The Neumann gap of a polyomino of 22 squares

· · · A · · · ·
· · B C D · · ·
· E F G · · H ·
· · I · · · J ·
K L M N O P Q R
S · · T · · · ·
U · · V · · · ·

With ∂ψ/∂n = 0 on the boundary of these 22 unit squares, the continuum −∇² has λ₁ = 0. Bound λ₂. Where is its eigenfunction steepest?

Bounds are rounded outwards (lower ones down, upper ones up). Widths come from the printed bounds.

Let m be the mean of ψ on a square. Over adjacent pairs, Σ(m − m′)² ≤ ∫|∇ψ|², and the variance within the squares is at most ∫|∇ψ|²/π². Adding the variances between and within them gives 1/λ₂ ≤ 1/a + 1/π², where a is the gap of the squares' graph Laplacian.

Dropping CG leaves a tree. Join every pair of squares by its path. By Cauchy–Schwarz, 22/a is at most the largest total length of the paths through one link.

link | smaller side | sizes | each side's summed distances to it | total length
MN | HJNOPQRTV | 9, 13 | 22, 36 | 9×13 + 13×22 + 9×36 = 727
IM | ABCDEFGI | 8, 14 | 18, 41 | 8×14 + 14×18 + 8×41 = 692
FI | ABCDEFG | 7, 15 | 11, 55 | 7×15 + 15×11 + 7×55 = 655
NO | HJOPQR | 6, 16 | 13, 52 | 6×16 + 16×13 + 6×52 = 616
OP | HJPQR | 5, 17 | 8, 68 | 5×17 + 17×8 + 5×68 = 561
PQ | HJQR | 4, 18 | 4, 85 | 4×18 + 18×4 + 4×85 = 484
BF | ABCD | 4, 18 | 5, 72 | 4×18 + 18×5 + 4×72 = 450
LM | KLSU | 4, 18 | 6, 57 | 4×18 + 18×6 + 4×57 = 408
BC | ACD | 3, 19 | 2, 90 | 3×19 + 19×2 + 3×90 = 365
KL | KSU | 3, 19 | 3, 75 | 3×19 + 19×3 + 3×75 = 339
JQ | HJ | 2, 20 | 1, 104 | 2×20 + 20×1 + 2×104 = 268
KS | SU | 2, 20 | 1, 94 | 2×20 + 20×1 + 2×94 = 248
NT | TV | 2, 20 | 1, 68 | 2×20 + 20×1 + 2×68 = 196
HJ | H | 1, 21 | 0, 124 | 21 + 124 = 145
SU | U | 1, 21 | 0, 114 | 21 + 114 = 135
AC | A | 1, 21 | 0, 110 | 21 + 110 = 131
CD | D | 1, 21 | 0, 110 | 21 + 110 = 131
QR | R | 1, 21 | 0, 106 | 21 + 106 = 127
TV | V | 1, 21 | 0, 88 | 21 + 88 = 109
EF | E | 1, 21 | 0, 80 | 21 + 80 = 101
FG | G | 1, 21 | 0, 80 | 21 + 80 = 101

So a ≥ 22/727 and λ₂ ≥ 0.0301. The full Laplacian has the diagonal (1, 2, 4, 1, 1, 4, 2, 1, 2, 2, 2, 2, 3, 3, 2, 2, 3, 1, 2, 2, 1, 1). With 0.0505 taken off it, the pivots are 0.950, 1.95, 2.38, 0.530, 0.950, 2.19, 0.319, 0.950, 0.233, 0.896, 1.95, 1.44, −2.04, 3.44, 1.66, 1.35, 1.09, 0.033, 1.29, 1.12, 0.164, 0.0019. Only M's is negative, so a > 0.0505 and λ₂ ≥ 0.0502. From above, try a bilinear ψ with these corner values:

  ·   ·   · −13 −13   ·   ·   ·   ·
  ·   · −12 −13 −13 −13   ·   ·   ·
  · −10 −11 −12 −13 −13  23  23   ·
  · −11  −9 −10 −12   ·  22  22   ·
 −6  −6  −5  −2   6  12  19  21  22
 −7  −6  −4   1   5  12  18  21  22
 −7  −7   ·   3   3   ·   ·   ·   ·
 −7  −7   ·   3   3   ·   ·   ·   ·

Summed from A to V, ∫|∇ψ|² = (0 + 12 + 4 + 0 + 12 + 30 + 28 + 6 + 238 + 34 + 4 + 16 + 124 + 238 + 256 + 256 + 40 + 6 + 4 + 40 + 0 + 0)/6 = 674/3, ∫ψ² = (6084 + 5190 + 5854 + 6084 + 3786 + 3984 + 4984 + 18228 + 1636 + 15892 + 1408 + 1000 + 286 + 340 + 2884 + 8500 + 14062 + 16644 + 1642 + 340 + 1764 + 324)/36 = 30229/9 and ∫ψ = −1/4. Without its mean, ψ gives λ₂ ≤ 0.0669. On triangles of diameter h, Crouzeix–Raviart elements with Liu's correction, and conforming linear ones, give these lower and upper bounds:

h | edges | lower | upper | width/upper | time
1 | 154 | 0.0542 | 0.0674 | 20% | 10 ms
1/2 | 572 | 0.0579 | 0.0634 | 8.7% | 30 ms
1/4 | 2200 | 0.0594 | 0.0617 | 3.7% | 50 ms
1/8 | 8624 | 0.06011 | 0.06099 | 1.4% | 0.4 s (also bounding λ₃ to λ₆)

As the last mesh also gives λ₃ ≥ 0.113, the level is simple. An accurate trial state spends these percentages of its kinetic energy in each square, uncertified:

 ·  ·  · <1  ·  ·  ·  ·
 ·  ·  1  1 <1  ·  ·  ·
 ·  1  5  2  ·  · <1  ·
 ·  · 16  ·  ·  ·  2  ·
<1  1 11 19 19 15  5 <1
<1  ·  ·  2  ·  ·  ·  ·
<1  ·  · <1  ·  ·  ·  ·

I, N and O take 54% of it, on 14% of the area.